Thermal magnetization of the spin-½ transverse-field Ising ferromagnet on the hyperhoneycomb lattice at T = 3

The infinite hyperhoneycomb lattice has sites A, B, C and D in each cell (x,y,z). The bonds are A–B, A–B(0,−1,0), A–D(0,0,−1), B–C, C–D, C–D(−1,0,0) and their translates, where a bare letter means cell 0. Each site has Pauli matrices X, Y, Z, and H is the sum of −XᵢXⱼ over bonds and −3 Zᵢ over sites. Bound ⟨Z₁⟩, where spin 1 is on A, in any equilibrium state at temperature T = 3 that has all of H's symmetries.

Bounds are rounded outwards (lower ones down, upper ones up), unless marked "about". Gaps come from the printed numbers.

In equilibrium no local operator a can lower the free energy, which gives the energy–entropy balance ⟨a†[H,a]⟩/T ≥ ⟨a†a⟩ ln(⟨a†a⟩/⟨aa†⟩). The right side is convex, and so at least its tangent (1 + t)⟨a†a⟩ − c⟨aa†⟩ whenever c ≥ eᵗ.

Number the nearby sites 2 = B, 3 = B(0,−1,0), 4 = D(0,0,−1), 5 = A(0,1,0), 6 = C. Then [H, X₁] = −6iY₁ and [H, Z₁] = 2iY₁X₂ + 2iY₁X₃ + 2iY₁X₄, and so on. Symmetry, with complex conjugation, reduces the averages needed below to m₁ = ⟨Z₁⟩, m₂ = ⟨Z₁Z₂⟩, m₃ = ⟨X₁X₂⟩, m₄ = ⟨Y₁Y₂⟩, m₅ = ⟨X₁X₄⟩, m₆ = ⟨Z₁X₂X₃⟩ and m₇ = ⟨Z₁X₂X₄⟩. Each inequality is scaled to whole numbers.

For a lower bound:
a = Z₂ + X₁X₂ + Z₁ has ⟨a†a⟩ = 3 + 2m₂, ⟨aa†⟩ = 3 + 2m₂ and ⟨a†[H,a]⟩ = 8m₁ − 4m₃ + 8m₄ + 4m₅ − 4m₆ − 4m₇, and with t = 0, c = 1 gives 2m₁ − m₃ + 2m₄ + m₅ − m₆ − m₇ ≥ 0.
a = X₂ + iY₂ + X₁ + Z₁X₂ has ⟨a†a⟩ = 4 − 2m₂ + 2m₃, ⟨aa†⟩ = 4 + 4m₁ + 2m₂ + 2m₃ and ⟨a†[H,a]⟩ = −12 + 12m₁ + 12m₂ − 4m₃ − 8m₄ + 4m₅, and with t = −1/4, c = 11/14 gives −162 + 300m₁ + 297m₂ − 53m₃ − 112m₄ + 56m₅ ≥ 0.
a = X₂ + iY₂ + X₁ + iY₁ has ⟨a†a⟩ = 4 − 4m₁ + 2m₃ + 2m₄, ⟨aa†⟩ = 4 + 4m₁ + 2m₃ + 2m₄ and ⟨a†[H,a]⟩ = −24 + 28m₁ − 4m₂ − 4m₃ − 12m₄ + 4m₅ + 4m₆ + 4m₇, and with t = −1/2, c = 5/8 gives −90 + 166m₁ − 16m₂ − 13m₃ − 45m₄ + 16m₅ + 16m₆ + 16m₇ ≥ 0.
a = X₂ + iY₂ − X₁ − iY₁ has ⟨a†a⟩ = 4 − 4m₁ − 2m₃ − 2m₄, ⟨aa†⟩ = 4 + 4m₁ − 2m₃ − 2m₄ and ⟨a†[H,a]⟩ = −24 + 20m₁ + 4m₂ + 20m₃ + 12m₄ + 4m₅ − 4m₆ − 4m₇, and with t = −1, c = 3/8 gives −78 + 98m₁ + 16m₂ + 71m₃ + 39m₄ + 16m₅ − 16m₆ − 16m₇ ≥ 0.
Stationarity, ⟨[H, X₁Y₂]⟩ = 0, gives m₁ − 3m₃ + 3m₄ + m₆ + m₇ = 0.
Added with weights 320, 1, 29, 14, 75, these make −3864 + 7201m₁ + 57m₂ + 19m₃ − 6m₄ + 1064m₅ − 5m₆ − 5m₇ ≥ 0. As no m exceeds 1 in size, m₁ ≥ 2708/7201, about 0.376.

For an upper bound:
a = X₂ − iY₂ has ⟨a†a⟩ = 2 + 2m₁, ⟨aa†⟩ = 2 − 2m₁ and ⟨a†[H,a]⟩ = 12 + 12m₁ + 4m₃ + 2m₅, and with t = 2, c = 15/2 gives 39 − 51m₁ + 4m₃ + 2m₅ ≥ 0.
As no m exceeds 1 in size, m₁ ≤ 15/17, about 0.882.

Imposing this for every a on k connected sites, at 12 equally spaced t up to ±2.75, with stationarity and positive density matrices on k + 1 sites, is a semidefinite program. Gaps are relative to the last interval's midpoint, 0.696.
k | shapes of k sites | unknown averages | m₁ ≥ | m₁ ≤ | gap | time
1 | 1 | 7 | 0.400 | 0.819 | 60% | 0.09 s
2 | 2 | 25 | 0.585 | 0.769 | 26% | 0.3 s
3 | 2 | 158 | 0.629 | 0.762 | 19% | 2 s

At k = 3, the range is [−0.969, 0.969] without the balance inequalities, [0.629, 0.967] with only the negative t, [0.419, 0.762] with only the positive t, and [0.626, 0.766] with four t up to ±2.25. Leaving out stationarity gives [0.600, 0.766]. At other temperatures, with the t spaced to suit, it is [0.235, 0.250] at T = 12, [0.421, 0.472] at T = 6, [0.767, 0.945] at T = 3/2 and [0.835, 0.966] at T = 3/4.